Sum-rule bounds on the polarizability of BBr

BBr has a bond of 1.90 Å, with z pointing from B to Br. Ĥ is the Coulomb Hamiltonian of 8 electrons (32 more are frozen) in 8 orbitals: 9σ² 4π⁴ 10σ² of Hartree–Fock (RHF) in aug-cc-pVDZ, and the 4 virtual combinations spanning their coupled response to an electric field along x. Its rounded integrals define a finite-basis problem, not the continuum one. Energies are in Eh, with totals counted from E(RHF) = −2597.013 Eh. The Fock levels are 9σ −0.628 (61% on Br), 4π −0.469 (93% on Br), 10σ −0.376 (81% on B), v₁ 0.061, v₂ 0.208, v₃ 0.296 and v₄ 0.322. Percentages are uncertified weights of orbitals on atoms and, below, of vectors in excitations i → a of the RHF determinant (only the largest are listed).

ψ is the lowest of 480 ¹A₁ states (in C₂v). An excited state n, at ω above it, has strength s = |⟨n|X|ψ⟩|², where X sums the electrons' coordinates. Bound α_xx = 2Σs/ω in atomic units, from the sums m_k = Σsωᵏ, which are expectation values in ψ, and a sharp floor under ω. Bounds are rounded outwards. Widths are taken from the printed bounds; other table entries, intermediate steps and diagnostics use unrounded values.

X takes ψ into 444 excited ¹B₁ states, as 37% 4π → v₂, 20% 4π → v₄ and 15% 10σ → v₁. The lowest (98% 10σ → v₁) has ω ≥ Δ = 0.207. Both ψ and Δ come from an untimed diagonalization, and are then verified. The sums are m₀ = 7.28735, m₁ = 3.77353, m₂ = 2.09248 and m₃ = 1.21105. Putting every ω at Δ gives Unsöld's α_xx ≤ 2m₀/Δ = 14.575/0.207 ≈ 70.5. The mean is a₁ = m₁/m₀ = 0.51782, so by convexity α_xx ≥ 14.575/0.51782 ≈ 28.1. With the variance b₁² = m₂/m₀ − a₁² ≈ 0.01900, the worst case is a 2×2 matrix with elements a₁, b₁ and a* that has one level at Δ. That needs a* = 0.207 + 0.01900/(0.51782 − 0.207) ≈ 0.2681, so α_xx ≤ 14.575/(0.51782 − 0.01900/0.2681) ≈ 32.7. From m₃ the true element is a₂ ≈ 0.4031, and 14.575/(0.51782 − 0.01900/0.4031) ≈ 30.96 is a lower bound again. In general the sums through m_2k fix k Lanczos steps, and α_xx = 2m₀/(a₁ − b₁²/(a₂ − b₂²/…)). As the derivatives of 1/ω alternate in sign, this is too low when cut off after a_k (Gauss), and too high when closed by the a* that puts a pole at Δ (Radau):
k | a_k | b_k | a* | α_xx ≥ | ≤ | width/middle
1 | 0.5178 | 0.1378 | 0.2681 | 28.1 | 32.7 | 15%
2 | 0.4031 | 0.2537 | 0.6841 | 30.96 | 31.94 | 3.1%
3 | 1.078 | 0.5982 | 1.116 | 31.51 | 31.82 | 0.98%
4 | 1.341 | 0.4429 | 1.078 | 31.745 | 31.801 | 0.18%
5 | 1.473 | 0.6585 | 1.307 | 31.783 | 31.797 | 0.044%
6 | 2.035 | 0.9120 | 1.348 | 31.7908 | 31.7953 | 0.014%

The 6 steps take 1 ms. At k = 2, Gauss puts the rounded strengths 2.243 at 0.311 and 5.044 at 0.610, and Radau 0.969 at 0.207, 5.961 at 0.548 and 0.357 at 0.849. The uncertified spectrum's main lines are 0.882 at 0.208 (98% 10σ → v₁), 1.30 at 0.471 (42% 10σ → v₃) and 3.31 at 0.569 (75% 4π → v₄). Radau's pole at Δ gives 29% of its bound, and the real level 27% of α_xx. The upper side has 15% of the unrounded slack. The oscillator strengths sum to 2m₁ = 7.55, against 8 active electrons.

For comparison, coupled Hartree–Fock with all electrons and all of aug-cc-pVDZ gives α_xx = 33.1 (uncertified). At a frequency ν < 0.207, 2/ω becomes 1/(ω − ν) + 1/(ω + ν). At k = 6, the ν² coefficient of α_xx lies in [277.2, 278.5], and α_xx(ν) in:
ν | k = 1 | k = 2 | k = 6
0.062 | [28.5, 34.0] | [31.7, 33.2] | [32.933, 32.945]
0.12 | [29.7, 39.5] | [34.1, 37.8] | [37.236, 37.301]
0.19 | [32.5, 97.1] | [41.3, 85.1] | [75.3, 80.2]

Changing B–Br from 1.90 Å, with new orbitals:
B–Br | Δ | m₀ | a₁ | b₁ | α_xx at k = 1 | at k = 6
1.70 Å | 0.205 | 7.156 | 0.5230 | 0.154 | [27.3, 32.7] | [31.8995, 31.9048]
2.20 Å | 0.202 | 7.505 | 0.5099 | 0.118 | [29.4, 33.2] | [32.0103, 32.0144]
2.60 Å | 0.173 | 7.723 | 0.4949 | 0.103 | [31.2, 34.9] | [33.0049, 33.0095]
3.00 Å | 0.134 | 7.786 | 0.4736 | 0.0996 | [32.8, 37.8] | [34.4850, 34.4920]

So α_xx is lower at 1.90 Å than at any other value shown.